Exact dimer ground states of a spin-(½, ½, 1) chain with one dimer and a lone spin per cell

Each cell n ∈ ℤ has spins aₙ, bₙ and cₙ of lengths ½, ½ and 1 (ħ = 1), in that order. With Tₙ = aₙ + bₙ,

H = D + λV, D = Σₙ 0.5 Tₙ², V = Σₙ [bₙ·Tₙ₊₁ + 2 cₙ·Tₙ₊₁ − cₙ·Tₙ − aₙ₊₁·Tₙ].

Singlets on these dimers have energy 0. Bracket the range −λ₋ ≤ λ ≤ λ₊ in which no state is lower.

Bounds are rounded outwards (lower ones down, upper ones up), but values after ≈ are rounded to the nearest. Percentages come from the printed bounds.

If C is a spin, or a sum of spins, outside a dimer of total spin T, and has length at most ℓ, then −r T²/2 ≤ C·T ≤ ℓ T²/2, with r = 1 for ℓ = ½ and ℓ + 1 otherwise, the triplet being the worst case. H ≥ 0 as long as each dimer's term in D pays for its terms in λV.

For λ > 0, the terms of V, grouped by dimer, obey (bₙ₋₁ + cₙ₋₁)·Tₙ + cₙ₋₁·Tₙ − (cₙ + aₙ₊₁)·Tₙ ≥ −(5/2 + 2 + 3/2) Tₙ²/2, so λ₊ ≥ 1/6. H is also the sum of the translates of

0.3 T₂² + 0.2 T₃² + λ[b₂·T₃ + 1.15 c₁·T₂ + 0.85 c₂·T₃ − 0.8 c₂·T₂ − 0.2 c₃·T₃ − a₃·T₂],

which on c₁…c₃ first turns negative at |λ| = 0.2044 for total spin 0, 0.2043 for 1, 0.2049 for 2 and 0.2918 for 3 (and no sooner for any other), so λ₊ ≥ 0.204.

Any state with ⟨λV⟩ < 0 wins once |λ| > ⟨D⟩/|⟨V⟩|. Trial states that gained little or nothing are left out. As a product state that repeats every cell, couple c₁ with a₂ + b₂ (spin 1) to a singlet, so that, for example, ⟨c₁·a₂⟩ = −1. Per cell this has ⟨D⟩ = 1 and ⟨V⟩ = −4, so λ₊ ≤ 1/4. The best state of a finite run, with singlets and unpolarized lone spins elsewhere, gives λ₊ ≤ 0.2243 on c₁…c₂ (total spin 1), 0.2201 on c₁…b₃ (1), 0.2164 on c₁…c₃ (1), 0.2133 on c₁…b₄ (1) and 0.2125 on c₁…c₄ (0). Matrix-product states of bond dimension χ give λ₊ ≤ 0.3365/1.5889 ≤ 0.2118 (χ = 16). The shares printed above for c₁…c₃ are rounded, so its optimized bound below is higher. Sharing each term among its copies in a cluster, equally or optimally, gives these lower bounds on λ₊:

best cluster tried of each length | equal shares | optimized | short of 0.2118 by | time
a₁…b₂ | 0.122 | 0.190 | 10% | 0.03 s
c₁…b₃ | 0.179 | 0.2031 | 4.1% | 0.04 s
c₁…c₃ | 0.2023 | 0.2047 | 3.4% | 0.04 s
c₁…a₄ | 0.190 | 0.2049 | 3.3% | 0.1 s
c₁…b₄ | 0.189 | 0.2075 | 2.0% | 0.3 s
c₁…c₄ | 0.2028 | 0.2081 | 1.7% | 2 s
a₁…b₄ | 0.159 | 0.2078 | 1.9% | 9 s

So 0.2081 ≤ λ₊ ≤ 0.2118. The lower bound comes from the row c₁…c₄, and the upper from the state with χ = 16, by separate certificates that are not printed.

For λ < 0, the terms of −V, grouped by dimer, obey (cₙ + aₙ₊₁)·Tₙ − (bₙ₋₁ + cₙ₋₁)·Tₙ − cₙ₋₁·Tₙ ≥ −(5/2 + 3/2 + 1) Tₙ²/2, so λ₋ ≥ 1/5. H is also the sum of the translates of

0.3 T₂² + 0.2 T₃² + λ[b₂·T₃ + 0.55 c₁·T₂ + 1.45 c₂·T₃ − c₂·T₂ − a₃·T₂],

which on c₁…b₃ first turns negative at |λ| = 0.2629 for total spin 0, 0.2396 for 1, 0.2402 for 2 and 0.2412 for 3 (and no sooner for any other), so λ₋ ≥ 0.239.

As a product state that repeats every two cells, couple a₁ with b₁ to a singlet, so that ⟨a₁·b₁⟩ = −3/4; couple c₂ with b₂ to total spin ½, pointing down, so that ⟨b₂·c₂⟩ = −1, ⟨cᶻ₂⟩ = −2/3 and ⟨bᶻ₂⟩ = 1/6; point c₁, a₂ up. Per cell this has ⟨D⟩ = 5/12 and ⟨V⟩ = 4/3, so λ₋ ≤ 5/16 ≈ 0.3125. Finite runs give λ₋ ≤ 0.2790 on c₁…c₂ (total spin 1), 0.2708 on a₁…c₂ (1), 0.2619 on c₁…c₃ (1), 0.2578 on a₁…c₃ (1) and 0.2549 on c₁…c₄ (0). Matrix-product states give λ₋ ≤ 0.4130/1.6257 ≤ 0.2541 (χ = 16) and 0.3909/1.5419 ≤ 0.2536 (χ = 32). Clusters give these lower bounds on λ₋:

best cluster tried of each length | equal shares | optimized | short of 0.2536 by | time
a₁…b₂ | 0.226 | 0.231 | 8.9% | 0.03 s
c₁…b₃ | 0.180 | 0.239 | 5.8% | 0.04 s
c₁…c₃ | 0.237 | 0.241 | 5.0% | 0.06 s
a₁…b₃ | 0.176 | 0.243 | 4.2% | 0.09 s
c₁…b₄ | 0.205 | 0.2451 | 3.4% | 0.4 s
c₁…c₄ | 0.238 | 0.2463 | 2.9% | 3 s
a₁…b₄ | 0.191 | 0.2464 | 2.8% | 9 s

So 0.2464 ≤ λ₋ ≤ 0.2536. The lower bound comes from the row a₁…b₄, and the upper from the state with χ = 32, by separate certificates that are not printed.